Raising a lower bound with T1 and T2 operators, a few at a time: 6 electrons in 5 orbitals of maleimide with its N–H10 bond stretched to 1.75 Å

Maleimide (C₄H₃NO₂, SMILES O=C1C=CC(=O)N1, with its heavy atoms numbered from the left), with its N–H10 bond stretched from 1.01 to 1.75 Å. Bond lengths in Å: C2–N 1.38. We keep 6 electrons in 5 delocalized RHF/6-31G orbitals, named by their main parts, and freeze the other 44. Filled in the mean field: 1 = σ(C2–N) + σ(N–H10), 2 = σ(C2–N) − σ(N–H10), 3 = p(N). Empty: 4 = σ*(N–H10), 5 = σ*(C2–N).

Let a_p and b_p remove an up and a down electron from orbital p, and E_pq = a_p†a_q + b_p†b_q. Then H = Σ h_pq E_pq + ½ Σ (pq|rs) (E_pq E_rs − δ_qr E_ps) is defined by these rounded integrals, with h_pq = h_qp and (pq|rs) = (qp|rs) = (rs|pq). Any others are set to zero. That can drop small repulsion integrals. With that and the rounding, this H is only a model of the active space. Energies are in millihartree.
h11 = −3728, h22 = −2932, h33 = −3038, h44 = −2282, h55 = −2342, h12 = −36, h14 = −202, h15 = 411, h24 = 591, h25 = 156, h45 = −31
(11|11) = 745, (11|22) = 479, (11|33) = 557, (11|44) = 395, (11|55) = 666, (22|22) = 536, (22|33) = 467, (22|44) = 492, (22|55) = 438, (33|33) = 585, (33|44) = 386, (33|55) = 505, (44|44) = 560, (44|55) = 352, (55|55) = 674
(12|12) = 67, (13|13) = 72, (14|14) = 36, (15|15) = 137, (23|23) = 29, (24|24) = 150, (25|25) = 48, (34|34) = 16, (35|35) = 23, (45|45) = 20
(11|12) = 61, (11|14) = 37, (11|15) = −80, (11|24) = −145, (11|25) = 4, (11|45) = −24, (22|12) = −43, (22|14) = 42, (22|15) = −66, (22|24) = −75, (22|25) = −46, (22|45) = 23, (33|14) = 46, (33|15) = −104, (33|24) = −139, (33|25) = −45, (33|45) = 11, (44|12) = −57, (44|14) = 26, (44|15) = −66, (44|24) = 29, (44|25) = −28, (44|45) = 26, (55|12) = 78, (55|14) = 13, (55|15) = −24, (55|24) = −134, (55|25) = 12, (55|45) = −20
(12|14) = −33, (12|15) = 26, (12|24) = −6, (12|25) = 17, (12|45) = −7, (13|23) = −18, (13|34) = 18, (13|35) = −25, (14|15) = −32, (14|24) = −40, (14|25) = −9, (14|45) = −6, (15|24) = 37, (15|25) = 56, (15|45) = −18, (23|34) = −19, (23|35) = 2, (24|25) = 26, (24|45) = 3, (25|45) = −25, (34|35) = −5

E₀ is the lowest energy of this finite-basis H for N↑ = 3 up and N↓ = 3 down electrons. Write u_p = a_p†a_p and d_p = b_p†b_p for the occupations. ⟨H⟩ is linear in the moments, the expectation values of normal-ordered products, which make up the reduced density matrices (RDMs). As H is real, we can take the state to be real, so that a product and its adjoint have the same moment. We also average every state over exchanging up and down, so that ⟨d1⟩ = ⟨u1⟩ and so on. Minimizing ⟨H⟩ over all values of the moments that meet a chosen set of necessary conditions is a semidefinite program, and gives a lower bound (the variational 2-RDM method, or bootstrap).

The N-representability conditions that we impose are:
- Sum rules: ⟨(N↑ − 3)X⟩ = ⟨(N↓ − 3)X⟩ = 0, where X is 1, a_p†a_q or b_p†b_q.
- The square O†O has ⟨O†O⟩ ≥ 0 for every real combination O of the operators in a chosen basis, so that their moment matrix ⟨A†B⟩ is positive semidefinite. It has a block for each way of changing N↑ and N↓, up to exchanging them: a†a (with b†b and 1), a†b, aa, ba, a†a†, a†b†, a and a†. Complete blocks give the P (pair), Q (hole pair) and G (particle–hole) conditions.

For a cubic operator O, the three-body terms cancel in the anticommutator {O†, O} = O†O + OO†, which we take as its square. So ⟨{O†, O}⟩ ≥ 0 is one more condition on the same moments (Erdahl). Cubic operators in the basis get blocks of their own, with entries ⟨{A†, B}⟩. The blocks are a†aa (with b†ba) and b†aa, which if complete give the T2 condition, and aaa and baa, which give T1.

This H is small enough to diagonalize, so we do that first. To make a trial state, we take the main kets of the exact lowest state, and optimize and round their amplitudes. This trial state, which we don't normalize, gives an upper bound. In its kets, pq creates the singlet pair a_p†b_q† + a_q†b_p†, and pp creates a_p†b_p†.
ψ = 1000|11 22 33⟩ − 198|11 33 44⟩ − 54|22 33 55⟩ + 42|11 24 33⟩ − 37|12 33 44⟩ + 27|12 33 55⟩ − 22|11 33 55⟩ − 21|11 33 45⟩ − 17|15 24 33⟩ − 17|22 33 44⟩ + 16|22 33 45⟩ + 15|33 44 55⟩ − 12|11 22 44⟩ − 11|11 22 55⟩ − 9|14 22 33⟩ + 4|11 22 45⟩ + 3|11 44 55⟩ − 3|12 33 45⟩ + 3|14 33 55⟩ + 3|25 33 44⟩ + 2|15 33 44⟩ − |24 33 55⟩
Its energy is U ≈ −11904.028, and its correlation energy, counted from its first ket, is 50. The orbitals hold 1.99, 1.91, 2.00, 0.09 and 0.01 electrons. By the gap we mean U minus the lower bound, and by a gain or loss a rise or fall of the lower bound. We also use E₀ to judge our progress and decide when to stop.

We start with every linear and quadratic operator in the basis. The bound is then −11905.107.

At each step we look for single operators or small groups that would rule out the current minimizer, and shortlist them, mainly by cheap estimates that use ψ. We try each candidate by solving again, and keep the one that raises the bound most per operator. Those that we show or work through are picked afterwards: the winner, and a sample that favours large gains and violations. Choices are made before rounding, and ties or very near ties are broken arbitrarily. Gains, losses and computed bounds follow from the rounded gaps, so a very small gain or loss shows as zero. Moments, matrix entries, weights and other diagnostics are each rounded from unrounded values, so they can disagree in the last digits, or show as zero when small. Numbers are computed in floating point unless they are called proved. Proved bounds are rounded outwards, and the windows between them come from the printed numbers, as do percentages. By the minimizer we mean the optimal moments, taken near their analytic centre if they aren't unique.

The dual solution is a certificate: it writes ⟨H⟩ as the bound plus nonnegative terms, such as weighted squares. A term's slack is its value in ψ, so the slacks add up to the gap and show where the bound, or ψ, falls short. In a tight certificate, an operator's square can therefore have a large weight only if the operator nearly annihilates ψ. A certificate's split into squares isn't unique, so squares that we quote in different places can come from different splits.

Step 1. The gap is 1.079. We try 14 candidates, and show 4.
Terms with most slack, taking at most one from each block: the square of u5 + d5 + 0.98 a1†a2 + 0.98 b1†b2 + … with weight 112 has 0.28; the square of a5†b5 + 0.78 a1†b1 − 0.4 a1†b5 + 0.37 a1†b2 + … with weight 398 has 0.11; the square of a3†b3† + 0.95 a1†b1† + 0.35 a2†b2† − 0.2 a1†b5† + … with weight 175 has 0.07.
Gains from some candidates: b2†a5a2, b4†a5a2, b5†a5a1 and b5†a4a2 → 0.131; b3†a4a3 → 0.002; b4†a5a2, b5†a5a1 and b5†a4a2 → 0.064; b2a4a1, b4a4a1, b5a5a1 and b5a4a2 → 0.061.
A larger group can help where its members can't. So when progress is slow, we may also add many of a block's operators at once, and repeatedly drop those that the certificate needs least. Of the groups along the way that are small enough for one step (never over 14) and keep over 15% of the gain that the pruning starts with, we take the one that gains most per operator. Blocks that are hardly violated or lack fewer than four operators are left out. A dash means that the operators added gain too little to be worth pruning, or that pruning left no such group. In block a†aa the pruning starts from only 64 of the missing operators.
block | lowest eigenvalue if complete | missing operators | gain from all | group left by pruning | its gain | per operator
a†aa | −0.0022 | 175 | 1.053 | – | – | –
b†aa | −0.0014 | 50 | 0.977 | b1†a2a1, b1†a4a1, b1†a5a2, b2†a5a1, b2†a4a2, b2†a5a2, b2†a5a4, b4†a5a1, b4†a4a2, b4†a5a2, b5†a2a1, b5†a5a1, b5†a4a2, b5†a5a4 | 0.638 | 0.046
baa | −0.0012 | 50 | 0.870 | b1a2a1, b4a2a1, b3a3a1, b4a4a1, b1a5a1, b2a5a1, b4a5a1, b5a5a1, b3a3a2, b4a4a2, b1a5a2, b2a5a2, b5a5a2, b3a5a3 | 0.462 | 0.033
We keep b1†a2a1, b1†a4a1, b1†a5a2, b2†a5a1, b2†a4a2, b2†a5a2, b2†a5a4, b4†a5a1, b4†a4a2, b4†a5a2, b5†a2a1, b5†a5a1, b5†a4a2 and b5†a5a4.

Step 2. The gap is 0.441. We try 20 candidates.
Terms with most slack: the square of a2†a4 + b2†b4 + 0.89 a1†a5 + 0.89 b1†b5 + … with weight 128 has 0.11; the square of b4†a5a1 − 0.41 b4†a4a2 + 0.4 b4†a5a2 + 0.31 b5†a5a1 + … with weight 335 has 0.07.
As a check, we then solve for each operator not yet in block b†aa, with these gains: b1†a3a1 → 0.000; b1†a5a1 → 0.047; b1†a3a2 → 0.000; b1†a4a2 → 0.057; b1†a4a3 → 0.000; b1†a5a3 → 0.000; b1†a5a4 → 0.033; b2†a2a1 → 0.026; b2†a3a1 → 0.000; b2†a4a1 → 0.026; b2†a3a2 → 0.000; b2†a4a3 → 0.000; b2†a5a3 → 0.000; b3†a2a1 → 0.000; b3†a3a1 → 0.004; b3†a4a1 → 0.000; b3†a5a1 → 0.000; b3†a3a2 → 0.002; b3†a4a2 → 0.000; b3†a5a2 → 0.000; b3†a4a3 → 0.006; b3†a5a3 → 0.006; b3†a5a4 → 0.000; b4†a2a1 → 0.022; b4†a3a1 → 0.000; b4†a4a1 → 0.006; b4†a3a2 → 0.000; b4†a4a3 → 0.000; b4†a5a3 → 0.000; b4†a5a4 → 0.042; b5†a3a1 → 0.000; b5†a4a1 → 0.024; b5†a3a2 → 0.000; b5†a5a2 → 0.014; b5†a4a3 → 0.000; b5†a5a3 → 0.000.
The best of these is also the best of our candidates. We keep b1†a4a2, which takes two electrons from σ(C2–N) − σ(N–H10) and σ*(N–H10) and puts one into σ(C2–N) + σ(N–H10). Since b1†a4a2 puts an electron into the nearly full σ(C2–N) + σ(N–H10), and its adjoint puts an electron into the nearly full σ(C2–N) − σ(N–H10), both nearly annihilate ψ, and its square averages to only 0.0014 there. The new certificate has b1†a4a2 in the square of b1†a4a2 − 0.99 b2†a5a2 + 0.66 b5†a5a4 − 0.36 b1†a2a1 + …, with weight 165, and its cross terms with b1†a4a2 supply 118 of the coefficient 192 of ⟨u2a1†a4⟩ in ⟨H⟩.

If a square averages to −v at the minimizer, forcing it up to zero should raise the bound by about kv²/2, where k is its stiffness. A new operator often gains more than that, since it allows other squares too. One extra solve gives the stiffness of every square: 1/k = gᵀ(∇²Φ)⁻¹g, where g is the gradient of that average with respect to the independent moments, and Φ = −μ Σ log det is the interior-point solver's barrier, summed over the blocks and scalar inequalities, at the central path's point with μ = gap/200.

Step 3. The gap is 0.384. We try 19 candidates, and show 10.
(a) The minimizer has ⟨d4a2†a4⟩ = −0.0090 (−0.0083 in ψ; coefficient 116 in ⟨H⟩, counting every term with this moment) and ⟨u4d4⟩ = 0.0410 (0.0405 in ψ). For A = b4†a5a4, B = b4†a5a1, C = b2†a4a2 and D = b4†a5a2,
⟨{A†, A}⟩ = ⟨u4⟩ + ⟨u4u5⟩ − ⟨u4d4⟩ − ⟨u4d5⟩ = 0.00260
⟨{A†, B}⟩ = ⟨u5a1†a4⟩ − ⟨d4a1†a4⟩ = −0.001628, ⟨{B†, B}⟩ = ⟨u4⟩ + ⟨u1u5⟩ − ⟨u1d4⟩ − ⟨u4d5⟩ = 0.00281
⟨{A†, C}⟩ = ⟨a2†b4†b2a5⟩ = 0.00099, ⟨{B†, C}⟩ = 0, ⟨{C†, C}⟩ = ⟨u2⟩ + ⟨u2u4⟩ − ⟨u2d2⟩ − ⟨u2d4⟩ = 0.00221
⟨{A†, D}⟩ = ⟨u5a2†a4⟩ − ⟨d4a2†a4⟩ = 0.00880, ⟨{B†, D}⟩ = ⟨u5a1†a2⟩ − ⟨d4a1†a2⟩ = −0.00976, ⟨{C†, D}⟩ = −⟨a2†b5†b4a4⟩ = −0.00064, ⟨{D†, D}⟩ = ⟨u4⟩ + ⟨u2u5⟩ − ⟨u2d4⟩ − ⟨u4d5⟩ = 0.04234
So O = A − 0.7B − 0.5C − 0.4D has ⟨{O†, O}⟩ = −0.00017, against 0.00031 in ψ.
Adding b4†a5a4 would give the enlarged matrix the lowest eigenvalue −0.00032, whose eigenvector's square has stiffness 400000, which suggests a gain of 0.020. It gains 0.045.
(b) For A = b3†b1a3,
⟨{A†, A}⟩ = ⟨u3⟩ − ⟨u1u3⟩ + ⟨u1d3⟩ − ⟨u3d3⟩ = −0.00009
So O = A has ⟨{O†, O}⟩ = −0.000090, against 0 in ψ.
Adding b3†b1a3 would give eigenvalue −0.000093 and stiffness 370000, so we expect 0.002. It gains 0.003.
(c) For A = b3†a5a3,
⟨{A†, A}⟩ = ⟨u3⟩ + ⟨u3u5⟩ − ⟨u3d3⟩ − ⟨u3d5⟩ = −0.000041
So O = A has ⟨{O†, O}⟩ = −0.000041, against 0 in ψ.
Adding b3†a5a3 would give eigenvalue −0.000078 and stiffness 310000, so we expect 0.001. It gains 0.003.
Gains from other candidates: b1†a5a1 → 0.040; b1†a5a4 → 0.040; b2†a4a1 → 0.024; b2†a4a1 and b4†a4a1 → 0.046; b3†a3a2 → 0.002; b3†a4a3 → 0.001; b4†a4a1 → 0.005.
We keep b4†a5a4, which takes two electrons from σ*(N–H10) and σ*(C2–N) and puts one into σ*(N–H10).

Step 4. The gap is 0.339. We try 19 candidates, and show 6.
For A = b3†b1a3,
⟨{A†, A}⟩ = ⟨u3⟩ − ⟨u1u3⟩ + ⟨u1d3⟩ − ⟨u3d3⟩ = −0.000033
So O = A has ⟨{O†, O}⟩ = −0.000033, against 0 in ψ.
Adding b3†b1a3 would give eigenvalue −0.000033 and stiffness 380000, so we expect less than 0.001. It gains 0.000.
Other candidates:
add | lowest eigenvector of the enlarged matrix | eigenvalue −v | eigenvector's square in ψ | k | kv²/2 | gain
b1†a5a1 | 0.7 b1†a5a1 − 0.4 b2†a5a2 + 0.3 b1†a5a2 + 0.3 b5†a5a4 + … | −0.00017 | 0.000023 | 990000 | 0.014 | 0.029
b1†a5a4 | 0.5 b2†a5a2 − 0.4 b4†a5a1 − 0.4 b1†a4a2 − 0.018 b1†a5a4 + … | −0.00016 | 0.000047 | 4600000 | 0.059 | 0.075
b2†a4a1, b4†a2a1 | 0.6 b2†a4a1 + 0.5 b1†a4a1 + 0.3 b1†a4a2 − 0.3 b4†a5a4 + … | −0.00022 | 0.000009 | 870000 | 0.021 | 0.064
b3†a3a1 | 0.8 b5†a5a1 − 0.3 b5†a4a2 − 0.3 b3†a3a1 + 0.2 b1†a4a1 + … | −0.000028 | 0.000036 | 1300000 | 0.001 | 0.001
b5†a4a1 | 0.5 b4†a5a1 + 0.4 b1†a2a1 − 0.4 b2†a5a2 + 0.09 b5†a4a1 + … | −0.000061 | 0.000033 | 5400000 | 0.010 | 0.019
We keep b1†a5a4, which takes two electrons from σ*(N–H10) and σ*(C2–N) and puts one into σ(C2–N) + σ(N–H10).

Step 5. The gap is 0.264. We try 16 candidates, and show 7.
Slack in each block or other part of the certificate, leaving out any that rounds to zero: a†a 0.076, a†b 0.036, ba 0.031, a†a† 0.005, a†b† 0.041, b†aa 0.075.
Terms with most slack: the square of a1†a5 + b1†b5 + 0.37 a2†a5 + 0.37 b2†b5 + … with weight 279 has 0.05; the square of b4†a5a1 − 0.47 b4†a4a2 + 0.41 b4†a5a2 + 0.38 b2†a4a2 + … with weight 245 has 0.05; the square of b5a5 + 0.2 b4a4 − 0.11 b5a4 − 0.11 b4a5 + … with weight 567 has 0.024.
The minimizer has ⟨d1a1†a2⟩ = 0.00686 (0.00653 in ψ; coefficient 244 in ⟨H⟩). For A = b1†a5a1, B = b5†a5a4, C = b1†a5a2 and D = b5†a2a1,
⟨{A†, A}⟩ = ⟨u1⟩ + ⟨u1u5⟩ − ⟨u1d1⟩ − ⟨u1d5⟩ = 0.002212
⟨{A†, B}⟩ = −⟨a1†b4†b1a5⟩ = 0.001029, ⟨{B†, B}⟩ = ⟨u5⟩ + ⟨u4u5⟩ − ⟨u4d5⟩ − ⟨u5d5⟩ = 0.00063
⟨{A†, C}⟩ = −⟨d1a1†a2⟩ + ⟨u5a1†a2⟩ = −0.009155, ⟨{B†, C}⟩ = −⟨a1†b4†b2a5⟩ = −0.00423, ⟨{C†, C}⟩ = ⟨u1⟩ − ⟨u1d2⟩ − ⟨u1d5⟩ + ⟨u2u5⟩ = 0.04252
⟨{A†, D}⟩ = −⟨a1†b2†b5a5⟩ = 0.02637, ⟨{B†, D}⟩ = ⟨a1†a2†a5a4⟩ = 0.0168, ⟨{C†, D}⟩ = ⟨a1†b1†b5a5⟩ = −0.0545, ⟨{D†, D}⟩ = ⟨u5⟩ + ⟨u1u2⟩ − ⟨u1d5⟩ − ⟨u2d5⟩ = 0.951
So O = A + 0.6B + 0.25C − 0.025D has ⟨{O†, O}⟩ = −0.000062, against 0.000021 in ψ.
Adding b1†a5a1 would give eigenvalue −0.00018 and stiffness 1100000, so we expect 0.018. It gains 0.036.
Gains from other candidates: b2†a2a1, b2†a4a1 and b4†a4a1 → 0.057; b2†a4a1 and b4†a2a1 → 0.051; b3†a3a1 → 0.001; b3†a3a2 → 0.003; b3†a5a3 → 0.000; b5†a4a1 → 0.023.
We keep b1†a5a1, which takes two electrons from σ(C2–N) + σ(N–H10) and σ*(C2–N) and puts one into σ(C2–N) + σ(N–H10). The new certificate has b1†a5a1 in the square of b5†a5a4 + 0.61 b1†a5a1 + 0.45 b1†a4a2 − 0.44 b2†a5a2 + …, with weight 318.

Step 6. The gap is 0.228. We try 16 candidates, and show 9.
The minimizer has ⟨d3a2†a4⟩ = 0.0320 (0.0317 in ψ; coefficient −556 in ⟨H⟩) and ⟨u3d4⟩ = 0.0436 (0.0432 in ψ). For A = b3†a4a3 and B = b3†a3a2,
⟨{A†, A}⟩ = ⟨u3⟩ + ⟨u3u4⟩ − ⟨u3d3⟩ − ⟨u3d4⟩ = −0.00002
⟨{A†, B}⟩ = −⟨u3a2†a4⟩ + ⟨d3a2†a4⟩ = 0.00015, ⟨{B†, B}⟩ = ⟨u3⟩ + ⟨u2u3⟩ − ⟨u2d3⟩ − ⟨u3d3⟩ = 0.00015
So O = A − 0.6B has ⟨{O†, O}⟩ = −0.00015, against 0 in ψ.
Adding b3†a3a2 and b3†a4a3 would give eigenvalue −0.00016 and stiffness 920000, so we expect 0.012. They gain 0.019, and separately they gain 0.006 and 0.008.
Other candidates:
add | eigenvector | −v | in ψ | k | kv²/2 | gain
b2†a2a1, b2†a4a1, b4†a4a1 | 0.5 b2†a2a1 − 0.5 b4†a4a1 + 0.3 b2†a4a1 + 0.3 b1†a4a1 + … | −0.00022 | 0.000025 | 690000 | 0.017 | 0.040
b2†a4a1 | 0.8 b1†a4a1 − 0.4 b1†a4a2 − 0.3 b2†a5a2 + 0.1 b2†a4a1 + … | −0.000053 | 0.0000057 | 3900000 | 0.005 | 0.015
b2†a4a1, b4†a2a1 | 0.5 b1†a4a1 + 0.5 b2†a4a1 + 0.4 b1†a2a1 + 0.3 b4†a4a2 + … | −0.00017 | 0.000003 | 1400000 | 0.020 | 0.043
b3†a3a1 | 0.5 b5†a5a1 + 0.5 b4†a5a1 − 0.5 b1†a5a1 − 0.2 b3†a3a1 + … | −0.000018 | 0.000078 | 1200000 | <0.001 | 0.002
b3†a4a3 | 0.8 b3†a4a3 − 0.4 b1†a4a1 + 0.3 b5†a5a4 − 0.2 b2†a4a2 + … | −0.000093 | 0.0000053 | 1100000 | 0.005 | 0.008
b4†a2a1 | 0.6 b1†a4a1 − 0.5 b1†a4a2 − 0.4 b1†a2a1 + 0.013 b4†a2a1 + … | −0.000046 | 0.0000049 | 3700000 | 0.004 | 0.015
b5†a4a1 | 0.7 b1†a2a1 − 0.3 b5†a5a1 − 0.3 b1†a4a2 + 0.1 b5†a4a1 + … | −0.000080 | 0.000023 | 2400000 | 0.008 | 0.020
b5†a5a2 | 0.8 b5†a5a2 + 0.3 b5†a4a2 + 0.2 b4†a5a1 − 0.2 b5†a5a4 + … | −0.00012 | 0.000010 | 710000 | 0.005 | 0.022
We keep b5†a5a2, which takes two electrons from σ(C2–N) − σ(N–H10) and σ*(C2–N) and puts one into σ*(C2–N). The new certificate has b5†a5a2 in the square of b1†a2a1 − 0.73 b5†a5a2 + 0.56 b2†a5a1 + 0.12 b4†a5a2 + …, with weight 287, and its cross terms with b5†a5a2 supply −51 of the coefficient −124 of ⟨a4†a5⟩ in ⟨H⟩.

Step 7. The gap is 0.206. We try 15 candidates, and show 8.
The minimizer has ⟨u1d4⟩ = 0.0416 (0.0411 in ψ) and ⟨u4a1†a2⟩ = 0.00848 (0.00819 in ψ; coefficient −68 in ⟨H⟩). For A = b1†a4a1, B = b1†a4a2 and C = b2†a4a1,
⟨{A†, A}⟩ = ⟨u1⟩ + ⟨u1u4⟩ − ⟨u1d1⟩ − ⟨u1d4⟩ = 0.002362
⟨{A†, B}⟩ = −⟨d1a1†a2⟩ + ⟨u4a1†a2⟩ = 0.001685, ⟨{B†, B}⟩ = ⟨u1⟩ − ⟨u1d2⟩ − ⟨u1d4⟩ + ⟨u2u4⟩ = 0.00142
⟨{A†, C}⟩ = ⟨a1†a2⟩ − ⟨d1a1†a2⟩ − ⟨d4a1†a2⟩ = −0.00812, ⟨{B†, C}⟩ = −⟨a1†b1†b2a2⟩ = −0.00374, ⟨{C†, C}⟩ = ⟨u2⟩ + ⟨u1u4⟩ − ⟨u1d2⟩ − ⟨u2d4⟩ = 0.0409
So O = A − 0.8B + 0.12C has ⟨{O†, O}⟩ = −0.000067, against 0.000022 in ψ.
Adding b2†a4a1 would give eigenvalue −0.000085 and stiffness 2600000, so we expect 0.009. It gains 0.018.
Other candidates:
add | eigenvector | −v | in ψ | k | kv²/2 | gain
b3†b1a3 | b3†b1a3 | −0.000016 | 0 | 430000 | <0.001 | 0.000
b2†a2a1, b2†a4a1 | 0.7 b2†a2a1 + 0.5 b1†a4a1 + 0.3 b2†a4a1 + 0.2 b2†a5a2 + … | −0.00019 | 0.000024 | 1000000 | 0.018 | 0.038
b2†a2a1, b2†a4a1, b4†a4a1 | 0.5 b2†a2a1 − 0.5 b4†a4a1 + 0.4 b1†a4a1 + 0.3 b2†a4a1 + … | −0.00028 | 0.000027 | 820000 | 0.032 | 0.047
b2†a2a1, b2†a4a1, b5†a4a1 | 0.7 b2†a2a1 + 0.3 b1†a4a1 + 0.3 b1†a2a1 + 0.3 b2†a5a2 + … | −0.00022 | 0.000015 | 860000 | 0.021 | 0.047
b2†a4a1, b4†a2a1 | 0.6 b1†a4a1 + 0.5 b2†a4a1 + 0.3 b1†a2a1 − 0.3 b2†a4a2 + … | −0.00018 | 0.000003 | 1500000 | 0.024 | 0.043
b3†a3a1 | 0.8 b5†a5a1 − 0.4 b1†a5a1 + 0.3 b4†a5a1 − 0.3 b3†a3a1 + … | −0.000025 | 0.000059 | 1800000 | 0.001 | 0.003
b5†a4a1 | 0.7 b1†a2a1 − 0.3 b5†a5a1 − 0.3 b4†a5a4 + 0.2 b5†a4a1 + … | −0.00010 | 0.000026 | 1900000 | 0.010 | 0.022
We keep b5†a4a1, which takes two electrons from σ(C2–N) + σ(N–H10) and σ*(N–H10) and puts one into σ*(C2–N).

Step 8. The gap is 0.184. We try 13 candidates, and show 9.
Slack by part: a†a 0.064, a†b 0.018, ba 0.019, a†a† 0.003, a†b† 0.034, b†aa 0.046.
Terms with most slack: the square of a1†a5 + b1†b5 + 0.49 a2†a4 + 0.49 b2†b4 + … with weight 200 has 0.049; the square of b4†a5a1 + 0.44 b4†a5a2 + 0.42 b5†a5a2 + 0.38 b2†a4a2 + … with weight 182 has 0.020.
The minimizer has ⟨u3d4⟩ = 0.04351 (0.04321 in ψ) and ⟨u1d4⟩ = 0.0416 (0.0411 in ψ). For A = b3†a4a3, B = b1†a4a1, C = b2†a4a2 and D = b5†a5a4,
⟨{A†, A}⟩ = ⟨u3⟩ + ⟨u3u4⟩ − ⟨u3d3⟩ − ⟨u3d4⟩ = 0.000035
⟨{A†, B}⟩ = −⟨a1†b3†b1a3⟩ = 0.000065, ⟨{B†, B}⟩ = ⟨u1⟩ + ⟨u1u4⟩ − ⟨u1d1⟩ − ⟨u1d4⟩ = 0.00242
⟨{A†, C}⟩ = −⟨a2†b3†b2a3⟩ = 0.000023, ⟨{B†, C}⟩ = −⟨a1†b2†b1a2⟩ = −0.00195, ⟨{C†, C}⟩ = ⟨u2⟩ + ⟨u2u4⟩ − ⟨u2d2⟩ − ⟨u2d4⟩ = 0.00217
⟨{A†, D}⟩ = ⟨a3†b5†b3a5⟩ = −0.000065, ⟨{B†, D}⟩ = ⟨a1†b5†b1a5⟩ = 0.00049, ⟨{C†, D}⟩ = ⟨a2†b5†b2a5⟩ = 0.00011, ⟨{D†, D}⟩ = ⟨u5⟩ + ⟨u4u5⟩ − ⟨u4d5⟩ − ⟨u5d5⟩ = 0.00060
So O = A − 0.6B − 0.6C + 0.6D has ⟨{O†, O}⟩ = −0.00012, against 0 in ψ.
Adding b3†a4a3 would give eigenvalue −0.000072 and stiffness 940000, so we expect 0.002. It gains 0.007.
Other candidates:
add | eigenvector | −v | in ψ | k | kv²/2 | gain
b2†a2a1 | 0.7 b1†a2a1 − 0.5 b1†a4a1 + 0.3 b1†a4a2 + 0.3 b2†a2a1 + … | −0.000039 | 0.0000018 | 3800000 | 0.003 | 0.009
b2†a2a1, b2†a4a1, b4†a4a1 | 0.5 b2†a2a1 − 0.5 b4†a4a1 + 0.5 b1†a4a1 + 0.3 b2†a4a1 + … | −0.00017 | 0.000021 | 980000 | 0.014 | 0.031
b2†a4a1 | 0.8 b1†a4a1 − 0.5 b1†a4a2 − 0.3 b1†a2a1 + 0.1 b2†a4a1 + … | −0.000058 | 0.0000048 | 2500000 | 0.004 | 0.010
b2†a4a1, b4†a2a1 | 0.6 b1†a4a1 + 0.5 b2†a4a1 − 0.4 b2†a4a2 + 0.4 b1†a2a1 + … | −0.00014 | 0.000003 | 1400000 | 0.014 | 0.029
b3†a3a2 | 0.6 b3†a3a2 + 0.6 b1†a2a1 − 0.4 b5†a5a2 − 0.2 b5†a4a2 + … | −0.000069 | 0.0000084 | 720000 | 0.002 | 0.008
b3†a5a3 | 0.6 b3†a5a3 − 0.4 b1†a5a1 + 0.4 b5†a5a1 + 0.4 b4†a5a4 + … | −0.000070 | 0.0000090 | 550000 | 0.001 | 0.006
b4†a2a1 | 0.6 b1†a4a1 − 0.5 b1†a4a2 − 0.5 b1†a2a1 + 0.014 b4†a2a1 + … | −0.000052 | 0.0000034 | 2900000 | 0.004 | 0.010
b4†a4a1 | 0.6 b1†a4a1 − 0.4 b1†a2a1 − 0.4 b1†a4a2 + 0.3 b4†a4a1 + … | −0.000043 | 0.0000016 | 3300000 | 0.003 | 0.008
We keep b2†a4a1 and b4†a2a1. To see why b2†a4a1 and b4†a2a1 go together, note that b2†a4a1|11 33 44⟩ = −b4†a2a1|11 22 33⟩. These kets have amplitudes −198 and 1000 in ψ, so they cancel in b2†a4a1 − 0.2 b4†a2a1. Its square averages to 0.0031 in ψ, against 0.041 for b2†a4a1 alone.

Step 9. The gap is 0.155. We try 7 candidates, and show 6.
The minimizer has ⟨u3d4⟩ = 0.04342 (0.04321 in ψ). For A = b3†a4a3, B = b1†a4a1, C = b2†a4a2 and D = b5†a5a4,
⟨{A†, A}⟩ = ⟨u3⟩ + ⟨u3u4⟩ − ⟨u3d3⟩ − ⟨u3d4⟩ = −0.000043
⟨{A†, B}⟩ = −⟨a1†b3†b1a3⟩ = 0.00007, ⟨{B†, B}⟩ = ⟨u1⟩ + ⟨u1u4⟩ − ⟨u1d1⟩ − ⟨u1d4⟩ = 0.00250
⟨{A†, C}⟩ = −⟨a2†b3†b2a3⟩ = 0.00002, ⟨{B†, C}⟩ = −⟨a1†b2†b1a2⟩ = −0.00198, ⟨{C†, C}⟩ = ⟨u2⟩ + ⟨u2u4⟩ − ⟨u2d2⟩ − ⟨u2d4⟩ = 0.00213
⟨{A†, D}⟩ = ⟨a3†b5†b3a5⟩ = −0.00001, ⟨{B†, D}⟩ = ⟨a1†b5†b1a5⟩ = 0.00050, ⟨{C†, D}⟩ = ⟨a2†b5†b2a5⟩ = 0.00013, ⟨{D†, D}⟩ = ⟨u5⟩ + ⟨u4u5⟩ − ⟨u4d5⟩ − ⟨u5d5⟩ = 0.00061
So O = A − 0.4B − 0.4C + 0.4D has ⟨{O†, O}⟩ = −0.00012, against 0 in ψ.
Adding b3†a4a3 would give eigenvalue −0.00010 and stiffness 1900000, so we expect 0.010. It gains 0.014.
Gains from other candidates: b2†a2a1 → 0.011; b3†a3a1 → 0.001; b3†a3a2 → 0.007; b3†a5a3 → 0.006; b4†a4a1 → 0.010.
We keep b3†a4a3, which takes two electrons from p(N) and σ*(N–H10) and puts one into p(N).

Step 10. The gap is 0.141. We try 5 candidates.
add | eigenvector | −v | in ψ | k | kv²/2 | gain
b2†a2a1 | 0.7 b2†a2a1 + 0.4 b2†a5a2 + 0.3 b1†a4a1 + 0.3 b2†a4a1 + … | −0.000074 | 0.000012 | 1500000 | 0.004 | 0.008
b3†a3a1 | 0.6 b1†a4a1 − 0.5 b3†a3a1 − 0.5 b3†a4a3 − 0.2 b1†a5a1 + … | −0.000030 | 0.0000031 | 2400000 | 0.001 | 0.003
b3†a3a2 | 0.6 b3†a4a3 − 0.6 b3†a3a2 + 0.4 b1†a4a2 + 0.1 b4†a5a4 + … | −0.000043 | 0.0000013 | 2500000 | 0.002 | 0.005
b3†a5a3 | 0.6 b4†a5a1 − 0.5 b3†a5a3 − 0.4 b5†a5a1 − 0.3 b3†a4a3 + … | −0.000020 | 0.000024 | 4000000 | 0.001 | 0.003
b4†a4a1 | 0.5 b4†a4a1 − 0.4 b3†a4a3 + 0.4 b2†a4a2 − 0.3 b4†a5a4 + … | −0.000062 | 0.000010 | 1900000 | 0.004 | 0.013
We keep b4†a4a1, which takes two electrons from σ(C2–N) + σ(N–H10) and σ*(N–H10) and puts one into σ*(N–H10).

Step 11. The gap is 0.128. We try 5 candidates, and show 4.
Terms with most slack: the square of a1†a5 + b1†b5 + 0.53 a2†a4 + 0.53 b2†b4 + … with weight 162 has 0.043; the square of a1†b1† + 0.86 a1†b2† + 0.86 a2†b1† − 0.86 a2†b2† + … with weight 248 has 0.015.
The minimizer has ⟨d3a2†a4⟩ = 0.03195 (0.03166 in ψ; coefficient −556 in ⟨H⟩). For A = b3†a4a3 and B = b3†a3a2,
⟨{A†, A}⟩ = ⟨u3⟩ + ⟨u3u4⟩ − ⟨u3d3⟩ − ⟨u3d4⟩ = 0.000003
⟨{A†, B}⟩ = −⟨u3a2†a4⟩ + ⟨d3a2†a4⟩ = 0.000062, ⟨{B†, B}⟩ = ⟨u3⟩ + ⟨u2u3⟩ − ⟨u2d3⟩ − ⟨u3d3⟩ = 0.00005
So O = A − 0.7B has ⟨{O†, O}⟩ = −0.000059, against 0 in ψ.
Adding b3†a3a2 would give eigenvalue −0.000050 and stiffness 2000000, so we expect 0.003. It gains 0.004.
Gains from other candidates: b2†a2a1 → 0.003; b3†a3a1 → 0.003; b3†a5a3 → 0.002.
We keep b3†a3a2, which takes two electrons from σ(C2–N) − σ(N–H10) and p(N) and puts one into p(N).

Step 12. The gap is 0.124. We try 3 candidates.
Slack by part: a†a 0.046, a†b 0.009, ba 0.010, a†a† 0.002, a†b† 0.032, b†aa 0.025.
add | eigenvector | −v | in ψ | k | kv²/2 | gain
b2†a2a1 | 0.6 b2†a2a1 + 0.3 b1†a5a1 − 0.3 b1†a4a2 + 0.3 b2†a5a2 + … | −0.000022 | 0.000012 | 3200000 | 0.001 | 0.003
b3†a3a1 | 0.7 b3†a4a3 + 0.5 b3†a3a1 + 0.4 b1†a5a1 − 0.2 b5†a5a1 + … | −0.000011 | 0.0000014 | 4700000 | <0.001 | 0.002
b3†a5a3 | 0.5 b5†a5a1 + 0.5 b3†a5a3 + 0.5 b3†a4a3 − 0.3 b4†a5a1 + … | −0.0000077 | 0.0000051 | 9600000 | <0.001 | 0.002
We keep b2†a2a1, which takes two electrons from σ(C2–N) + σ(N–H10) and σ(C2–N) − σ(N–H10) and puts one into σ(C2–N) − σ(N–H10). The new certificate has b2†a2a1 in the square of b5†a5a1 − 0.82 b1†a5a1 − 0.8 b2†a2a1 + 0.74 b1†a2a1 + …, with weight 67.

At step 12 we also tried adding many operators at once and pruning them, but got no better small group. With 26 operators added, the bound is −11904.149 and the gap is 0.121. We stop here, after trying two more steps and undoing them, because they gain little per operator. The first one's best candidate, b3†a5a3, would gain only 0.001. Adding many operators at once and pruning them gives no better small group.

To judge what completing one block would gain, we can add up kv²/2 over the negative eigenvectors that it would have at the last minimizer:
block | lowest eigenvalue | Σ kv²/2 | gain
a†aa | −0.00022 | 0.14 | 0.095
b†aa | −0.00013 | 0.017 | 0.019
aaa | 0 | 0 | 0.000
baa | −0.000082 | 0.027 | 0.027
Completing every cubic block would leave a gap of 0.026.

To see which of the first 11 choices still matter, we take each out of the final basis in turn:
operators | gain when added | loss if removed now
b1†a2a1, b1†a4a1, b1†a5a2, b2†a5a1, b2†a4a2, b2†a5a2, b2†a5a4, b4†a5a1, b4†a4a2, b4†a5a2, b5†a2a1, b5†a5a1, b5†a4a2, b5†a5a4 | 0.638 | 0.714
b1†a4a2 | 0.057 | 0.040
b4†a5a4 | 0.045 | 0.013
b1†a5a4 | 0.075 | 0.027
b1†a5a1 | 0.036 | 0.014
b5†a5a2 | 0.022 | 0.007
b5†a4a1 | 0.022 | 0.005
b2†a4a1, b4†a2a1 | 0.029 | 0.036
b3†a4a3 | 0.014 | 0.013
b4†a4a1 | 0.013 | 0.003
b3†a3a2 | 0.004 | 0.004

Call an orbital full if it holds over 1.5 electrons in ψ, empty if under 0.5, and otherwise half-full. This is what the bound loses when a whole class of operators is taken out of the basis, leaving aside the constant and any linear operators:
takes electrons from | puts them into | operators | loss
full, full | full | 3 | 0.096
empty, full | full | 9 | 0.314
empty, empty | full | 2 | 0.054
full, full | empty | 2 | 0.110
empty, full | empty | 8 | 0.346
empty, empty | empty | 2 | 0.124

The sum-of-squares certificate for the conditions that we chose, rounded to rational numbers and verified in exact arithmetic, proves E₀ ≥ −11904.150. These are some of its main squares:
weight | operator | slack
361 | a2†b2† − 0.67 a1†b2† − 0.67 a2†b1† + 0.23 a4†b4† + … | 0.015
542 | b5†a5a4 + 0.31 b1†a5a1 − 0.28 b2†a5a2 + 0.26 b1†a5a2 + … | 0.005
492 | b1†a4a1 − 0.46 b2†a5a2 + 0.35 b1†a4a2 + 0.29 b2†a5a1 + … | 0.002
450 | b1†a2a1 − 0.24 b5†a5a2 + 0.22 b5†a5a1 − 0.22 b2†a4a2 + … | 0.001
295 | b2†a4a2 − 0.51 b4†a4a2 − 0.48 b4†a5a4 − 0.39 b2†a4a1 + … | 0.004
155 | b5†a5a1 − 0.62 b4†a5a1 − 0.59 b2†a5a2 − 0.54 b1†a5a1 + … | 0.003
Note that a2†b2†|11 33 44⟩ = a4†b4†|11 22 33⟩. These kets have amplitudes −198 and 1000 in ψ, so they cancel in a2†b2† + 0.2 a4†b4†. Its square averages to 0.0014 in ψ, against 0.039 for a2†b2† alone.
Since b4†a5a1 takes an electron from the nearly empty σ*(C2–N), and its adjoint puts an electron into the nearly full σ(C2–N) + σ(N–H10), both nearly annihilate ψ, and its square averages to only 0.0028 there.

With the trial state, we have proved −11904.150 ≤ E₀ ≤ −11904.028, a window of 0.122, or 0.24% of ψ's correlation energy. Our earlier diagonalization gave E₀ ≈ −11904.054, so the lower bound is off by 0.096 and the upper by 0.026.